Ground-space overlaps and the gap of a 4-state chain with a matrix-product ground state

On an infinite chain with the states |0⟩, |1⟩, |2⟩, |3⟩, Ω has amplitudes ⋯A(s₁)A(s₂)⋯, where
A(0) = [[0,0], [1,2]]
A(1) = [[3,−1], [1,2]]
A(2) = [[3,0], [1,0]]
A(3) = [[0,0], [1,0]]
In H = Σhᵢ, each h projects 2 adjacent sites on the kernel of their density matrix in Ω. Bound the bulk gap Δ.

All bounds are rounded outwards (lower ones down, upper ones up). Percentages come from the printed bounds.

The entries of A(s₁)A(s₂) give the 2-site states that occur in Ω:
(1,1): −|10⟩ + 8|11⟩ + 8|12⟩ − |13⟩ + 9|21⟩ + 9|22⟩
(1,2): −2|10⟩ − 5|11⟩ − 3|21⟩
(2,1): 2|00⟩ + 5|01⟩ + 5|02⟩ + 2|03⟩ + 2|10⟩ + 5|11⟩ + 5|12⟩ + 2|13⟩ + 3|21⟩ + 3|22⟩ + 3|31⟩ + 3|32⟩
(2,2): 4|00⟩ + 3|01⟩ + 4|10⟩ + 3|11⟩ − |21⟩ − |31⟩
They span 4 of 16 dimensions. Products of length 1 span all 2×2 matrices and 2 sites have exactly 4 zero-energy states. So on any longer stretch those differ only by their end indices, and Ω is the infinite chain's only one.

Lower bounds. Let εₘ be the least nonzero level of m consecutive terms with open ends. Terms more than 1 apart commute, so their products are ≥ 0, and ‖h‖ ≤ 1. Squaring the block and adding its translates, as Knabe did, then gives Δ ≥ (mεₘ − 1)/(m − 1), which no length below makes positive. A semidefinite program also finds a γ for which H² − γH splits into positive m-term pieces and positive distant products, so Δ ≥ γ.
m | largest matrix | εₘ ≥ | unknowns in the program | γ | seconds
2 | 60 | 0.1840 | 40 | fails (≈ −0.24) | 0.07
3 | 252 | 0.0717 | 1600 | 0.0194 | 4
4 | 1020 | 0.0472 | – | not run | 1

The transfer map E(X) = ΣA(s)XA(s)ᵀ is [[18,−3,−3,1], [6,6,−1,−2], [6,−1,6,−2], [4,4,4,8]] on X₁₁,X₁₂,X₂₁,X₂₂. From (x − 7)(x³ − 31x² + 322x − 1372) = 0 its top eigenvalue is λ = 16.56, with left eigenvector L = [[1,−0.1886], [−0.1886,0.2050]] and right R = [[1,0.3772], [0.3772,0.8202]]. The next in modulus is 9.10e^(±0.21πi), so the correlation length is 1.67.

Inner products of n-site ground states are entries of Eⁿ:
E²: [[292,−65,−65,38], [130,11,−38,−20], [130,−38,11,−20], [152,40,40,52]]
E³: [[4628,−1049,−1049,856], [2098,−366,−709,24], [2098,−709,−366,24], [3424,−48,−48,408]]
E⁴: [[74140,−15705,−15705,15672], [31410,−7685,−10086,4440], [31410,−10086,−7685,4440], [62688,−8880,−8880,6880]]
They fix δ = ‖G_XY G_YZ − G_XYZ‖, where G projects on the zero-energy states of adjacent stretches X, Y, Z. Following Fannes, Nachtergaele and Werner, cover the chain by blocks XY of m terms, s = |X| = |Z| sites apart. Each is at least εₘ(1 − G), and those projectors add up to an operator with gap at least 1 − 2δ. Averaging over the s placements gives Δ ≥ (s/m)εₘ(1 − 2δ):
2+1+2 sites: δ ≤ 0.909, no bound
2+2+2 sites: δ ≤ 0.697, no bound
3+2+3 sites: δ ≤ 0.662, no bound
Longer blocks need no diagonalization, as H_XYZ ≥ (H_XY + H_YZ)/2 has at least (1 − δ)/2 times the gap of its parts. On 2+3+2 sites δ ≤ 0.416, so ε₆ ≥ 0.0137. On 3+4+3 sites δ ≤ 0.205, so ε₉ ≥ 0.00544. Then 5+5+5 sites have δ ≤ 0.0853, so Δ ≥ (5/9)·0.00544·0.8294 ≥ 0.00250.
Nachtergaele's martingale method instead sorts an excitation by the leftmost site Z at which it leaves the ground space. If YZ has n sites and m terms, X is infinite and δ√n < 1, then Δ ≥ εₘ(1 − δ√n)²/m:
∞+2+1 sites: δ ≤ 0.662, δ√3 ≤ 1.147, no bound
∞+3+1 sites: δ ≤ 0.42, δ√4 ≤ 0.84, Δ ≥ 0.0717·0.16²/3 ≥ 0.000611
∞+4+1 sites: δ ≤ 0.208, δ√5 ≤ 0.466, Δ ≥ 0.0472·0.534²/4 ≥ 0.00336

One site has density matrix [[0.0699,0.0338,−0.0373,0.0212], [0.0338,0.443,0.397,−0.00795], [−0.0373,0.397,0.475,−0.0212], [0.0212,−0.00795,−0.0212,0.0121]]. A single mode Σₓe^(ikx)(Oₓ − ⟨O⟩)Ω is orthogonal to Ω, so Δ is at most its energy f/S, where f and S are the Fourier sums over all x of ⟨O₀†HOₓ⟩ and of the connected Cₓ = ⟨O₀†Oₓ⟩. Cₓ and S come from unrounded values. The 9 best distinct bounds from the |s⟩⟨t|, with k the best multiple of π/2 or π/3 for each O:
O | ⟨O⟩ | C₀, C₁, C₂ | f | k | S | Δ ≤
|0⟩⟨0| | 0.0699 | 0.0650, 0.0120, 0.00149 | 0.0539 − 0.0136 cos k | 0 | 0.0791 | 0.510
|0⟩⟨3| | 0.0212 | 0.0116, −0.000449, −0.000680 | 0.01092 − 0.003352 cos k | π/3 | 0.01299 | 0.712
|1⟩⟨0| | 0.0338 | 0.0687, 0.0304, 0.0177 | 0.0542 − 0.00396 cos k | 0 | 0.176 | 0.286
|1⟩⟨2| | 0.397 | 0.318, 0.0354, 0.00900 | 0.295 − 0.0821 cos k | 0 | 0.396 | 0.538
|1⟩⟨3| | −0.00795 | 0.0120, 0.00552, 0.00198 | 0.01075 + 0.002642 cos k | 0 | 0.02704 | 0.496
|2⟩⟨0| | −0.0373 | 0.0685, −0.00139, 0.00106 | 0.0787 − 0.0212 cos k | 0 | 0.0787 | 0.731
|2⟩⟨1| | 0.397 | 0.285, 0.0354, 0.00900 | 0.3199 − 0.01535 cos k | 0 | 0.3631 | 0.839
|2⟩⟨2| | 0.475 | 0.249, 0.0324, 0.0255 | 0.2687 − 0.02839 cos k | 0 | 0.3872 | 0.621
|2⟩⟨3| | −0.0212 | 0.0116, −0.000451, 0.000169 | 0.01140 − 0.005928 cos k | 0 | 0.01214 | 0.451
Optimizing a plane wave of one tensor that replaces the A's on 1, 2, 3, 4 sites (12, 48, 192, 768 parameters, 4 s) gives Δ ≤ 0.0380, 0.0363, 0.0359, 0.0356 at k = π/8.

So 0.0194 ≤ Δ ≤ 0.0356, a width of 46% of the upper bound. Overlapping blocks reach 7.0% of the upper bound, and the martingale method 9.4%.